# A lower bound from sets of anticommuting Pauli strings: the out-of-plane π electrons of ethynol with its C1–C2 bond stretched to 1.55 Å

Ethynol (C₂H₂O, SMILES C#CO, with its heavy atoms numbered from the left), with its C1–C2 bond stretched from 1.20 to 1.55 Å. We keep 4 electrons in 3 localized RHF/cc-pVDZ orbitals, and freeze the other 18. Filled in the mean field: 1 = p(O), 2 = π(C1–C2). Empty: 3 = π*(C1–C2). Only the repulsion integrals that round to at least 20 millihartree in size are kept, and the mean field of the others is included in h.

H = Σ h_pq E_pq + ½ Σ (pq|rs) (E_pq E_rs − δ_qr E_ps), where E_pq = a†_p↑ a_q↑ + a†_p↓ a_q↓. It is defined by these rounded integrals, in units of 10 millihartree, with h_pq = h_qp and (pq|rs) = (qp|rs) = (rs|pq). Any others are zero.
h11 = −182, h22 = −126, h33 = −116, h12 = −8, h13 = −6, h23 = 13
(11|11) = 73, (11|22) = 24, (11|33) = 35, (22|22) = 44, (22|33) = 42, (33|33) = 48
(13|13) = 5, (23|23) = 13
(11|13) = 12, (11|23) = −8, (22|13) = −4, (22|23) = 3, (33|13) = −3, (33|23) = −5
(12|23) = −3

Proved bounds are rounded outwards, and the gaps between them come from the printed numbers. Means, estimates and other approximate numbers below are rounded one at a time, so a list of them can miss its exact total in the last digit, and one that shows as zero may just be small. The bounds and gains that are used to compare choices come from unrounded coefficients, so a proof with rounded ones can differ from them. Choices that are combined are tuned again together, so their gains do not simply add.

The aim is to bound the lowest energy E with two up and two down electrons from below, mainly by using which terms of H anticommute.

## Pauli strings

Give each spin orbital a qubit, and write a string as its 3 up qubits, a dot and its 3 down qubits. The Jordan–Wigner mapping turns an occupation into (1 − Z)/2, and a hop a†_p a_q + a†_q a_p into (XZ…ZX + YZ…ZY)/2, running from p to q. With fixed numbers of up and down electrons, exchanging X and Y in a half that has an even number of each, as all of ours do, leaves a string's mean unchanged, and so does exchanging the two halves, in a ground state that is even or odd under reversing all spins. So we may add up the coefficients of such equivalent strings, and later use whichever of them is convenient. Then E is the mean, in that ground state, of
−290.75 + 89 ZII·III + 44.5 IZI·III + 24 IIZ·III + 12 ZZI·III + 15 ZIZ·III + 18.25 ZII·ZII + 12 ZII·IZI + 17.5 ZII·IIZ + 14.5 IZZ·III + 11 IZI·IZI + 21 IZI·IIZ + 12 IIZ·IIZ − 16 XXI·III + XIX·III − 8 XZX·III − 12 XZX·ZII + 4 XZX·IZI + 3 XZX·IIZ + 8 IXX·III + 8 ZXX·III + 8 IXX·ZII − 3 IXX·IZI + 5 IXX·IIZ − 6 XXI·IXX + 5 XZX·XZX + 13 IXX·IXX

Each string P has P² = 1, so 1 ± P = (1 ± P)²/2 is a square. Bounding every string by itself gives E ≥ −290.75 − 390.75 = −681.5.

## A trial state

H is small enough to diagonalize numerically, so we use the ground state and its energy to choose a short trial state, allowing up to nine configurations and 36 determinants in all. For an upper bound, mix these configurations, where |2↑↓⟩ means a†_1↑ a†_1↓ a†_2↑ a†_3↓ acting on the vacuum, and so on:
φ1 = |220⟩
φ2 = |202⟩
φ3 = |022⟩
φ4 = |2↑↓⟩ − |2↓↑⟩
The determinant |220⟩ has the energy −2·182 − 2·126 + 73 + 44 + 4·24 = −403. By the Slater–Condon rules, the lower triangle of ⟨φi|H + 403|φj⟩ is
φ1: 0
φ2: 13, 58
φ3: 5, 0, 153
φ4: 0, −16, 0, 76
Take ψ = 50 φ1 − 11 φ2 − 2 φ3 − 2 φ4. Then ⟨ψ|H + 403|ψ⟩ = −8070 and ⟨ψ|ψ⟩ = 2633, so E ≤ −403 − 8070/2633 ≤ −406.06.

## Using the numbers of electrons

A term c P wastes |c| + c ⟨P⟩, which we work out, like the later slacks and sums of squares, from unrounded means. In ψ, the strings with only Z waste about 181.5, and the others waste 94.0. But the numbers of electrons are fixed, so
M↑ = 1 + ZII·III + IZI·III + IIZ·III
is zero. So we can add ½ (M B + B M) for any B, which is the product M B without the pairs of strings that anticommute. Each string in B adds its coefficient to all its products with a single Z, so it can reduce several of them at once. We can also subtract a product (1 ± P)(1 ± P′) of commuting strings, which is a square, and wastes little if one factor nearly vanishes in ψ. We let B have a constant, each single Z and each hop with a nonzero (pq|rr), and allow every product in which P and P′ are single Z, or are ZZ that share a Z. We expect good multiples to cancel the strings whose signs are wrong for ψ, and to leave large ones with the right sign, as the next step will need those. To find the multiples, we don't use ψ, but look ahead, and tune them for a high bound together with sets of anticommuting strings of any size, with a small penalty on the products. We keep those multiples throughout, though others may suit single strings or pairs better. With multiples that were tuned numerically, together with anticommuting sets, adding
M↑ (−28.25 − 11.5 ZII·III − 0.5 IZI·III − 0.5 IIZ·III − 18.25 III·ZII − 11 III·IZI − 3 IXX·III + 6 III·XZX − 5 III·IXX)
and subtracting
0.75(1 + ZII·III)(1 − III·IIZ) + 2(1 − IIZ·III)(1 − III·IIZ) + 10(1 + IZZ·III)(1 + IZI·IIZ)
leaves the constant −344.25 and these strings.

| string | coefficient | mean in ψ |
| --- | --- | --- |
| ZII·III | 30.25 | −1.00 |
| IZI·III | 4.75 | −0.91 |
| ZIZ·III | 3 | −0.91 |
| ZII·IZI | −17.25 | 0.90 |
| IZZ·III | 3.5 | −1.00 |
| XXI·III | −16 | 0.00 |
| XIX·III | 1 | 0.00 |
| XZX·III | −2 | 0.00 |
| XZX·ZII | −6 | 0.00 |
| XZX·IZI | 10 | 0.00 |
| XZX·IIZ | 9 | 0.00 |
| ZXX·III | 5 | 0.06 |
| IXX·ZII | 3 | 0.06 |
| IXX·IZI | −8 | 0.09 |
| XXI·IXX | −6 | 0.00 |
| XZX·XZX | 5 | −0.08 |
| IXX·IXX | 13 | −0.41 |

The products waste about 0.4. Now the strings with only Z waste about 2.5 and the others 78.0, and bounding each by itself gives E ≥ −344.25 − 142.75 = −487.

## Pairs of anticommuting strings

Two strings anticommute when the number of places at which they have different letters, neither of them I, is odd. If all the strings in A = Σ c P anticommute with each other, their cross terms cancel and A² = Σ c². So for any r ≥ √(Σ c²), r + A ≥ (r + A)²/2r ≥ 0, and the whole set costs r in place of Σ |c|. We take r to be that root, rounded up. A small term x that joins a large term z then adds only about x²/2z. So we expect a string whose mean is small to do best with a partner that is large and already has the right sign. A large string can be divided among several sets, and it is best divided in proportion to the sizes of its partners.

Searching numerically through the 97 inequivalent pairs for the best bound, and then dropping any that add little, gives these.

| set | r | slack in ψ |
| --- | --- | --- |
| 9.5 ZII·III − 8.7 XXI·III | 12.89 | 3.42 |
| −1.8 XXI·III − 2 XZX·III | 2.7 | 2.70 |
| −5.5 XXI·III − 6 XZX·ZII | 8.14 | 8.14 |
| 10.95 ZII·III + 10 XZX·IZI | 14.83 | 3.91 |
| 9.8 ZII·III + 9 XZX·IIZ | 13.31 | 3.54 |
| 3 ZIZ·III + 5 ZXX·III | 5.84 | 3.42 |
| −6.8 ZII·IZI − 5.9 IZI·IXX | 9.01 | 2.33 |
| 3.5 IZZ·III + 5 XZX·XZX | 6.11 | 2.24 |
| 3 IYY·ZII − 3.5 IYY·XXI | 4.61 | 4.79 |
| −2.1 IYY·IZI − 2.5 IYY·XXI | 3.27 | 3.08 |
| 4.75 IZI·III + 4.1 IYY·IYY | 6.28 | 0.28 |
| −10.45 ZII·IZI + 8.9 IYY·IYY | 13.73 | 0.61 |

That leaves, outside any set,
XIX·III
whose sizes add up to 1, with a slack of about 1.00 in ψ.
Hence E ≥ −344.25 − 12.89 − 2.7 − 8.14 − 14.83 − 13.31 − 5.84 − 9.01 − 6.11 − 4.61 − 3.27 − 6.28 − 13.73 − 1 = −445.97.

## Larger sets

The same square shows that the means of anticommuting strings obey the uncertainty relation Σ ⟨P⟩² ≤ 1. The bound above, with its best shares, would be reached if each string had the mean −c/r of its set, or ±1 outside any set. A larger set can help only if those means break the relation. Repeat the numerical search, with sets of any size. Its result includes seven larger sets. The table has the three with the largest r, and for comparison four random sets, cut to their three largest strings. The last column is what each would add alone to the pairs' bound (computed, not proved).

| source | strings | means that reach the bound | their sum of squares | the same sum in ψ | gain |
| --- | --- | --- | --- | --- | --- |
| the search | ZII·III, XXI·III, XZX·IIZ, XZX·XZX | −0.74, 0.68, −0.68, −0.82 | 2.13 | 1.00 | 5.8 |
| the search | ZII·IZI, XXI·III, XZX·IZI, IZI·IXX, IYY·XXI, IYY·IYY | 0.76, 0.68, −0.68, 0.65, 0.76, −0.65 | 2.91 | 0.99 | 12.8 |
| the search | ZII·III, XXI·III, XZX·ZII, XZX·XZX | −0.74, 0.68, 0.74, −0.82 | 2.22 | 1.00 | 5.4 |
| random | ZII·III, XXI·III, YIY·III | −0.74, 0.68, −1.00 | 2.00 | 0.99 | 1.0 |
| random | ZII·III, XZX·ZII, XXI·IXX | −0.74, 0.74, 0.76 | 1.67 | 0.99 | 1.6 |
| random | ZII·IZI, IXX·XXI, IXX·IYY | 0.76, 0.76, −0.65 | 1.58 | 0.99 | 2.4 |
| random | XIX·III, ZXX·III, IIZ·XZX | −1.00, −0.86, −0.68 | 2.19 | 0.00 | 0.9 |

In full, that search gives these sets.

| set | r | slack in ψ |
| --- | --- | --- |
| 3.5 IZZ·III − 0.9 XXI·III − 2 XZX·III | 4.14 | 0.65 |
| 4.75 IZI·III − 1.5 XXI·III + 5 ZXX·III | 7.06 | 3.06 |
| 9.4 ZII·III − 2.2 XXI·III − 4.1 XZX·ZII + 1.4 XZX·XZX | 10.59 | 1.11 |
| 20.85 ZII·III − 4.9 XXI·III + 9 XZX·IIZ + 3 XZX·XZX | 23.43 | 2.42 |
| −3.1 ZII·IZI − XXI·III − 1.9 XZX·ZII + 3 ZII·IXX + 0.6 XZX·YZY − 0.9 IYY·YYI | 4.94 | 2.28 |
| 3 ZIZ·III − 0.8 XXI·III − 1.2 IYY·IZI − 0.7 IYY·XXI + 1.9 IYY·IYY | 3.9 | 0.29 |
| −14.15 ZII·IZI − 4.7 XXI·III + 10 XZX·IZI − 6.8 IZI·IXX − 4.4 IYY·XXI + 11.1 IYY·IYY | 22.61 | 4.61 |

That leaves, outside any set,
XIX·III
whose sizes add up to 1, with a slack of about 1.00 in ψ.
Hence E ≥ −344.25 − 4.14 − 7.06 − 10.59 − 23.43 − 4.94 − 3.9 − 22.61 − 1 = −421.92.

## Result

So −421.92 ≤ E ≤ −406.06 is proved for this Hamiltonian. The window is 15.86 wide (about 159 millihartree). Diagonalizing in floating point gives E ≈ −406.22, which isn't part of the proof.

# The same method for the out-of-plane π electrons of ethynol with its C1–C2 bond stretched to 2.05 Å

Ethynol (C₂H₂O, SMILES C#CO, with its heavy atoms numbered from the left), with its C1–C2 bond stretched from 1.20 to 2.05 Å. We keep 4 electrons in 3 localized RHF/cc-pVDZ orbitals, and freeze the other 18. Filled in the mean field: 1 = p(O), 2 = p(C1). Empty: 3 = p(C2). Only the repulsion integrals that round to at least 20 millihartree in size are kept, and the mean field of the others is included in h.

H = Σ h_pq E_pq + ½ Σ (pq|rs) (E_pq E_rs − δ_qr E_ps), where E_pq = a†_p↑ a_q↑ + a†_p↓ a_q↓. It is defined by these rounded integrals, in units of 10 millihartree, with h_pq = h_qp and (pq|rs) = (qp|rs) = (rs|pq). Any others are zero.
h11 = −164, h22 = −119, h33 = −108, h12 = −2, h13 = 7, h23 = −2
(11|11) = 70, (11|22) = 17, (11|33) = 42, (22|22) = 53, (22|33) = 25, (33|33) = 56
(13|13) = 8, (23|23) = 2
(11|13) = −12, (11|23) = 4, (22|13) = 3, (22|23) = −6, (33|13) = 5, (33|23) = 5

The aim is to bound the lowest energy E with two up and two down electrons from below, mainly by using which terms of H anticommute.

## Pauli strings

Give each spin orbital a qubit, and write a string as its 3 up qubits, a dot and its 3 down qubits. With fixed numbers of up and down electrons, exchanging X and Y in a half that has an even number of each, as all of ours do, leaves a string's mean unchanged, and so does exchanging the two halves, in a ground state that is even or odd under reversing all spins. So we may add up the coefficients of such equivalent strings, and later use whichever of them is convenient. Then E is the mean, in that ground state, of
−267.25 + 74 ZII·III + 51.5 IZI·III + 18 IIZ·III + 8.5 ZZI·III + 17 ZIZ·III + 17.5 ZII·ZII + 8.5 ZII·IZI + 21 ZII·IIZ + 11.5 IZZ·III + 13.25 IZI·IZI + 12.5 IZI·IIZ + 14 IIZ·IIZ − 4 XXI·III − 3 XIX·III + 13 XZX·III + 12 XZX·ZII − 3 XZX·IZI − 5 XZX·IIZ + 3 IXX·III − 4 ZXX·III − 4 IXX·ZII + 6 IXX·IZI − 5 IXX·IIZ + 8 XZX·XZX + 2 IXX·IXX

Bounding every string by itself gives E ≥ −267.25 − 339.25 = −606.5.

## A trial state

H is small enough to diagonalize numerically, so we use the ground state and its energy to choose a short trial state, allowing up to nine configurations and 36 determinants in all. For an upper bound, mix these configurations, where |220⟩ means a†_1↑ a†_1↓ a†_2↑ a†_2↓ acting on the vacuum, and so on:
φ1 = |220⟩
φ2 = |022⟩
The determinant |220⟩ has the energy −2·164 − 2·119 + 70 + 53 + 4·17 = −375. By the Slater–Condon rules, the lower triangle of ⟨φi|H + 375|φj⟩ is
φ1: 0
φ2: 8, 126
Take ψ = 20 φ1 − φ2. Then ⟨ψ|H + 375|ψ⟩ = −194 and ⟨ψ|ψ⟩ = 401, so E ≤ −375 − 194/401 ≤ −375.48.

## Using the numbers of electrons

A term c P wastes |c| + c ⟨P⟩, which we work out, like the later slacks and sums of squares, from unrounded means. In ψ, the strings with only Z waste about 159.8, and the others waste 71.2. But the numbers of electrons are fixed, so
M↑ = 1 + ZII·III + IZI·III + IIZ·III
is zero. So we can add ½ (M B + B M) for any B, which is the product M B without the pairs of strings that anticommute. With multiples that were tuned numerically, together with anticommuting sets, adding
M↑ (−33 − 8.25 ZII·III − 0.25 IZI·III − 8.75 IIZ·III − 16.75 III·ZII − 8.25 III·IZI − 4.25 III·IIZ − 4.5 XZX·III − 2.5 III·XZX − 0.75 III·IXX)
and subtracting
0.75(1 + ZII·III)(1 + III·ZII) + 5(1 + IZI·III)(1 + III·IZI) + 14(1 − IIZ·III)(1 − III·IIZ)
leaves the constant −337.25 and these strings.

| string | coefficient | mean in ψ |
| --- | --- | --- |
| ZII·III | 14.5 | −1.00 |
| ZII·IZI | −16.5 | 1.00 |
| IZZ·III | 2.5 | −1.00 |
| IIZ·IIZ | −4.25 | 1.00 |
| XXI·III | −4 | 0.00 |
| XIX·III | −7.5 | 0.00 |
| XZX·III | 6 | 0.00 |
| XZX·ZII | 9.5 | 0.00 |
| XZX·IZI | −5.5 | 0.00 |
| XZX·IIZ | −7.5 | 0.00 |
| IXX·III | 2.25 | 0.00 |
| ZXX·III | −4 | 0.00 |
| IXX·ZII | −4.75 | 0.00 |
| IXX·IZI | 5.25 | 0.00 |
| IXX·IIZ | −5.75 | 0.00 |
| XZX·XZX | 8 | −0.10 |
| IXX·IXX | 2 | 0.00 |

The products waste about 0.1. Now the strings with only Z waste about 0.2 and the others 71.2, and bounding each by itself gives E ≥ −337.25 − 109.75 = −447.

## Pairs of anticommuting strings

Searching numerically through the 101 inequivalent pairs for the best bound, and then dropping any that add little, gives these.

| set | r | slack in ψ |
| --- | --- | --- |
| 2.8 ZII·III − 2.8 YIY·III | 3.96 | 1.17 |
| 6 ZII·III + 6 XZX·III | 8.49 | 2.52 |
| 4.7 ZII·III + 4.8 XZX·ZII | 6.72 | 2.04 |
| ZII·III − XZX·IIZ | 1.42 | 0.42 |
| 2.5 IZZ·III − 2.5 XZX·IIZ | 3.54 | 1.05 |
| −4 XXI·III − 4 XZX·IIZ | 5.66 | 5.66 |
| −4.7 XIX·III + 4.7 ZII·XZX | 6.65 | 6.65 |
| −4.25 IIZ·IIZ − 5.5 IZI·XZX | 6.96 | 2.71 |
| −4.8 ZII·IZI − 4.75 ZII·IXX | 6.76 | 1.98 |
| −4 ZYY·III + 5.25 IZI·IXX | 6.61 | 6.61 |
| −3.6 ZII·IZI − 3.55 IIZ·IXX | 5.06 | 1.48 |
| 2.25 IYY·III − 2.2 IIZ·IXX | 3.15 | 3.15 |
| −8.1 ZII·IZI + 8 XZX·YZY | 11.39 | 2.53 |

That leaves, outside any set,
2 IXX·IXX
whose sizes add up to 2, with a slack of about 2.00 in ψ.
Hence E ≥ −337.25 − 3.96 − 8.49 − 6.72 − 1.42 − 3.54 − 5.66 − 6.65 − 6.96 − 6.76 − 6.61 − 5.06 − 3.15 − 11.39 − 2 = −415.62.

## Larger sets

Repeat the numerical search, with sets of any size. Its result includes seven larger sets. The table has the three with the largest r, and for comparison four random sets, cut to their three largest strings. The last column is what each would add alone to the pairs' bound (computed, not proved).

| source | strings | means that reach the bound | their sum of squares | the same sum in ψ | gain |
| --- | --- | --- | --- | --- | --- |
| the search | IIZ·IIZ, XZX·III, ZYY·III, IIZ·XZX, IIZ·IXX | 0.61, −0.71, 0.61, 0.71, 0.70 | 2.23 | 1.00 | 2.8 |
| the search | ZII·III, XXI·III, YIY·III | −0.71, 0.71, 0.71 | 1.50 | 0.99 | 1.2 |
| the search | ZII·IZI, XXI·III, XZX·ZII, ZII·IXX, XZX·YZY | 0.71, 0.71, −0.71, 0.70, −0.70 | 2.49 | 1.00 | 8.6 |
| random | ZII·IZI, XZX·IIZ, XZX·XZX | 0.71, 0.71, −0.70 | 1.50 | 1.00 | 1.9 |
| random | XXI·III, IZI·XZX, IZI·IXX | 0.71, 0.79, −0.80 | 1.76 | 0.00 | 1.0 |
| random | XIX·III, IIZ·XZX, IIZ·IXX | 0.71, 0.71, 0.70 | 1.49 | 0.00 | 1.2 |
| random | XZX·ZII, IXX·IIZ, YZY·YZY | −0.71, 0.70, −0.70 | 1.49 | 0.01 | 0.9 |

In full, that search gives these sets.

| set | r | slack in ψ |
| --- | --- | --- |
| 9.8 ZII·III − 1.1 XXI·III − 7.5 YIY·III | 12.39 | 2.64 |
| −2.5 ZII·IZI − 1.6 XZX·IZI − 0.3 III·XXI + 2.25 III·IYY | 3.74 | 1.25 |
| −4.25 IIZ·IIZ + 6 XZX·III − 4 ZYY·III − 7.5 IIZ·XZX − 5.75 IIZ·IXX | 12.63 | 8.38 |
| 4.7 ZII·III − 0.5 XXI·III + 2.7 XZX·ZII + 2.3 XZX·XZX | 5.91 | 1.00 |
| 2.5 IZZ·III − 0.3 XXI·III + 1.5 XZX·ZII + 1.2 XZX·XZX | 3.17 | 0.56 |
| −7.7 ZII·IZI − XXI·III + 5.3 XZX·ZII − 4.75 ZII·IXX + 4.5 XZX·YZY | 11.46 | 3.35 |
| −6.3 ZII·IZI − 0.8 XXI·III − 3.9 XZX·IZI + 5.25 IZI·IXX + 2 IYY·IXX | 9.34 | 3.07 |

Hence E ≥ −337.25 − 12.39 − 3.74 − 12.63 − 5.91 − 3.17 − 11.46 − 9.34 = −395.89.

## Result

So −395.89 ≤ E ≤ −375.48 is proved for this Hamiltonian. The window is 20.41 wide (about 204 millihartree). Diagonalizing in floating point gives E ≈ −375.55, which isn't part of the proof.

# The same method for 4 electrons in 4 orbitals of fluoroacetylene with its C1–C2–F angle at 80°

Fluoroacetylene (C₂HF, SMILES C#CF, with its heavy atoms numbered from the left), with its C1–C2–F angle set to 80°. It lies in the xy plane. Bond lengths in Å: C1–C2 1.19. We keep 4 electrons in 4 localized RHF/6-31G* orbitals, and freeze the other 18. Filled in the mean field: 1 = πz(C1–C2), 2 = sp(C2). Empty: 3 = p(C1), 4 = πz*(C1–C2). Only the repulsion integrals that round to at least 30 millihartree in size are kept, and the mean field of the others is included in h.

H = Σ h_pq E_pq + ½ Σ (pq|rs) (E_pq E_rs − δ_qr E_ps), where E_pq = a†_p↑ a_q↑ + a†_p↓ a_q↓. It is defined by these rounded integrals, in units of 10 millihartree, with h_pq = h_qp and (pq|rs) = (qp|rs) = (rs|pq). Any others are zero.
h11 = −171, h22 = −182, h33 = −138, h44 = −146, h14 = 15, h23 = −4
(11|11) = 52, (11|22) = 37, (11|33) = 48, (11|44) = 47, (22|22) = 64, (22|33) = 32, (22|44) = 50, (33|33) = 61, (33|44) = 42, (44|44) = 54
(14|14) = 12, (24|24) = 6
(11|14) = 4, (22|14) = −11, (22|23) = 4, (33|14) = 9, (33|23) = −4, (44|14) = −5
(12|24) = −3

The aim is to bound the lowest energy E with two up and two down electrons from below, mainly by using which terms of H anticommute.

## Pauli strings

Give each spin orbital a qubit, and write a string as its 4 up qubits, a dot and its 4 down qubits. With fixed numbers of up and down electrons, exchanging X and Y in a half that has an even number of each, as all of ours do, leaves a string's mean unchanged, and so does exchanging the two halves, in a ground state that is even or odd under reversing all spins. So we may add up the coefficients of such equivalent strings, and later use whichever of them is convenient. Then E is the mean, in that ground state, of
−332.25 + 19 ZIII·IIII + 34 IZII·IIII − 14.5 IIZI·IIII − 11 IIIZ·IIII + 18.5 ZZII·IIII + 24 ZIZI·IIII + 17.5 ZIIZ·IIII + 13 ZIII·ZIII + 18.5 ZIII·IZII + 24 ZIII·IIZI + 23.5 ZIII·IIIZ + 16 IZZI·IIII + 22 IZIZ·IIII + 16 IZII·IZII + 16 IZII·IIZI + 25 IZII·IIIZ + 21 IIZZ·IIII + 15.25 IIZI·IIZI + 21 IIZI·IIIZ + 13.5 IIIZ·IIIZ − 9 XZIX·IIII + 8 XIZX·IIII + 28 XZZX·IIII − 4 XZZX·ZIII + 11 XZZX·IZII − 9 XZZX·IIZI + 5 XZZX·IIIZ − 8 IXXI·IIII − 4 IXXI·IZII + 4 IXXI·IIZI − 6 XXII·IXZX + 12 XZZX·XZZX + 6 IXZX·IXZX

Bounding every string by itself gives E ≥ −332.25 − 497.25 = −829.5.

## A trial state

H is small enough to diagonalize numerically, so we use the ground state and its energy to choose a short trial state, allowing up to nine configurations and 36 determinants in all. For an upper bound, mix these configurations, where |2200⟩ means a†_1↑ a†_1↓ a†_2↑ a†_2↓ acting on the vacuum, and so on:
φ1 = |2200⟩
φ2 = |0202⟩
φ3 = |2002⟩
The determinant |2200⟩ has the energy −2·171 − 2·182 + 52 + 64 + 4·37 = −442. By the Slater–Condon rules, the lower triangle of ⟨φi|H + 442|φj⟩ is
φ1: 0
φ2: 12, 92
φ3: 6, 0, 78
Take ψ = 50 φ1 − 6 φ2 − 4 φ3. Then ⟨ψ|H + 442|ψ⟩ = −5040 and ⟨ψ|ψ⟩ = 2552, so E ≤ −442 − 5040/2552 ≤ −443.97.

## Using the numbers of electrons

A term c P wastes |c| + c ⟨P⟩, which we work out, like the later slacks and sums of squares, from unrounded means. In ψ, the strings with only Z waste about 275.3, because they can't all take their best signs at once, and the others waste 110.2. But the numbers of electrons are fixed, so
M↑ = ZIII·IIII + IZII·IIII + IIZI·IIII + IIIZ·IIII
is zero. So we can add ½ (M B + B M) for any B, which is the product M B without the pairs of strings that anticommute. With multiples that were tuned numerically, together with anticommuting sets, adding
M↑ (−7.5 − 4.75 ZIII·IIII − 7.75 IZII·IIII − 8.25 IIZI·IIII − 12.75 IIIZ·IIII − 10.25 IIII·ZIII − 11.75 IIII·IZII − 13.75 IIII·IIZI − 13.25 IIII·IIIZ)
and subtracting
6(1 + ZIII·IIII)(1 + IZII·IIII) + 2.75(1 + ZIII·IIII)(1 + IIII·ZIII) + 4.25(1 + IZII·IIII)(1 + IIII·IZII) + 9.5(1 + IZII·IIII)(1 − IIII·IIZI) + 1.5(1 − IIZI·IIII)(1 − IIII·IIZI)
leaves the constant −389.75 and these strings.

| string | coefficient | mean in ψ |
| --- | --- | --- |
| IZII·IIII | 2.5 | −0.99 |
| IIZI·IIII | −9.5 | 1.00 |
| IIIZ·IIII | −18.5 | 0.96 |
| ZIZI·IIII | 11 | −0.97 |
| ZIII·IZII | −3.5 | 0.96 |
| IZIZ·IIII | 1.5 | −0.97 |
| IIZI·IIIZ | −6 | 0.96 |
| IIIZ·IIIZ | 0.25 | 1.00 |
| XZIX·IIII | −9 | 0.00 |
| XIZX·IIII | 8 | 0.00 |
| XZZX·IIII | 28 | 0.00 |
| XZZX·ZIII | −4 | 0.00 |
| XZZX·IZII | 11 | 0.00 |
| XZZX·IIZI | −9 | 0.00 |
| XZZX·IIIZ | 5 | 0.00 |
| IXXI·IIII | −8 | 0.00 |
| IXXI·IZII | −4 | 0.00 |
| IXXI·IIZI | 4 | 0.00 |
| XXII·IXZX | −6 | 0.00 |
| XZZX·XZZX | 12 | −0.24 |
| IXZX·IXZX | 6 | −0.16 |

The products waste about 0.3. Now the strings with only Z waste about 2.0 and the others 110.2, and bounding each by itself gives E ≥ −389.75 − 166.75 = −556.5.

## Pairs of anticommuting strings

Searching numerically through the 126 inequivalent pairs for the best bound, and then dropping any that add little, gives these.

| set | r | slack in ψ |
| --- | --- | --- |
| −18.5 IIIZ·IIII + 23 XZZX·IIII | 29.52 | 11.77 |
| −3.5 ZIII·IZII − 4.2 XZZX·IIZI | 5.47 | 2.11 |
| −6.3 IIZI·IIII − 8 IXXI·IIII | 10.19 | 3.89 |
| −3.2 IIZI·IIII + 4 IXXI·IIZI | 5.13 | 1.93 |
| −6 IIZI·IIIZ + 8 IIII·XIZX | 10 | 4.24 |
| −4 XZZX·ZIII − 4.8 IIZI·XZZX | 6.25 | 6.25 |
| 6.1 XZZX·IZII + 5 IIIZ·XZZX | 7.89 | 7.89 |
| 4.9 XZZX·IZII − 4 IZII·IXXI | 6.33 | 6.33 |
| 11 ZIZI·IIII + 12 XZZX·YZZY | 16.28 | 2.77 |
| −9 XZIX·IIII − 6 IXZX·XXII | 10.82 | 10.82 |
| 2.5 IZII·IIII + 2 IXZX·IYZY | 3.21 | 0.43 |
| 5 XZZX·IIII + 4 IXZX·IYZY | 6.41 | 5.78 |

That leaves, outside any set,
1.5 IZIZ·IIII + 0.25 IIIZ·IIIZ
whose sizes add up to 1.75, with a slack of about 0.54 in ψ.
Hence E ≥ −389.75 − 29.52 − 5.47 − 10.19 − 5.13 − 10 − 6.25 − 7.89 − 6.33 − 16.28 − 10.82 − 3.21 − 6.41 − 1.75 = −509.

## Larger sets

Repeat the numerical search, with sets of any size. Its result includes ten larger sets. The table has the three with the largest r, and for comparison four random sets, cut to their three largest strings. The last column is what each would add alone to the pairs' bound (computed, not proved).

| source | strings | means that reach the bound | their sum of squares | the same sum in ψ | gain |
| --- | --- | --- | --- | --- | --- |
| the search | IIIZ·IIII, XZZX·IIII, IXZX·XXII, IXZX·IYZY | 0.63, −0.78, 0.55, −0.63 | 1.70 | 0.94 | 4.0 |
| the search | IIZI·IIIZ, IXXI·IIII, IZII·XZZX, YYII·IYZY, IXZX·IYZY | 0.60, 0.78, −0.77, 0.55, −0.63 | 2.27 | 0.94 | 3.0 |
| the search | ZIZI·IIII, XZIX·IIII, IYYI·IIZI, XXII·IXZX | −0.68, 0.83, −0.78, 0.55 | 2.07 | 0.94 | 4.0 |
| random | IZIZ·IIII, XZZX·IIZI, XXII·IXZX | −1.00, 0.77, 0.55 | 1.90 | 0.94 | 0.8 |
| random | XZZX·IZII, IYZY·YYII, IYZY·IXZX | −0.77, 0.55, −0.63 | 1.30 | 0.02 | 0.3 |
| random | IXXI·IIII, YYII·IYZY, IXZX·IYZY | 0.78, 0.55, −0.63 | 1.31 | 0.02 | 0.3 |
| random | XXII·IXZX, IXZX·YYII, IYZY·IXZX | 0.55, 0.55, −0.63 | 1.01 | 0.02 | 0.0 |

In full, that search gives these sets.

| set | r | slack in ψ |
| --- | --- | --- |
| −4.9 IIZI·IIII − 1.4 IXXI·IIII | 5.1 | 0.20 |
| −4.6 IIZI·IIII − 1.3 IXXI·IZII | 4.79 | 0.19 |
| 2.2 ZIZI·IIII + 4.5 XZZX·IIII − 0.3 XXII·IXZX | 5.02 | 2.88 |
| 4.7 ZIZI·IIII − 9 XZIX·IIII + 3.2 IYYI·IIZI − 0.7 XXII·IXZX | 10.67 | 6.10 |
| 4.1 ZIZI·IIII + 8 XIZX·IIII − 2.7 IYYI·IZII − 0.6 YYII·IXZX | 9.41 | 5.43 |
| −0.8 IIZI·IIIZ − 0.5 IXXI·IIII − 1.6 IIZI·XZZX − 0.1 YYII·IXZX + 0.2 IXZX·IXZX | 1.88 | 1.08 |
| −3.5 ZIII·IZII − 7.4 XZZX·IIZI − 2.4 IIII·IXXI − 0.5 IXZX·YYII + 0.7 IXZX·IXZX | 8.58 | 5.11 |
| −5.2 IIZI·IIIZ − 3.7 IXXI·IIII + 11 IZII·XZZX − 0.8 YYII·IYZY + 1.1 IXZX·IYZY | 12.79 | 7.63 |
| −11.3 IIIZ·IIII + 23.5 XZZX·IIII − 1.5 IXZX·XXII + 2.4 IXZX·IYZY | 26.23 | 15.01 |
| 2.5 IZII·IIII + 0.8 IXXI·IIZI − 0.2 YYII·IXZX − 0.2 IXZX·XXII + 0.2 IXZX·IYZY | 2.65 | 0.15 |
| −3.2 IIIZ·IIII − 4 XZZX·ZIII + 5.3 XZZX·XZZX − 0.5 IYZY·XXII + 0.6 IXZX·IYZY | 7.42 | 3.01 |
| −4 IIIZ·IIII + 5 XZZX·IIIZ + 6.7 XZZX·XZZX − 0.6 IXZX·YYII + 0.8 IYZY·IXZX | 9.33 | 3.79 |

That leaves, outside any set,
1.5 IZIZ·IIII + 0.25 IIIZ·IIIZ
whose sizes add up to 1.75, with a slack of about 0.54 in ψ.
Hence E ≥ −389.75 − 5.1 − 4.79 − 5.02 − 10.67 − 9.41 − 1.88 − 8.58 − 12.79 − 26.23 − 2.65 − 7.42 − 9.33 − 1.75 = −495.37.

## Result

So −495.37 ≤ E ≤ −443.97 is proved for this Hamiltonian. The window is 51.40 wide (about 514 millihartree). Diagonalizing in floating point gives E ≈ −444.01, which isn't part of the proof.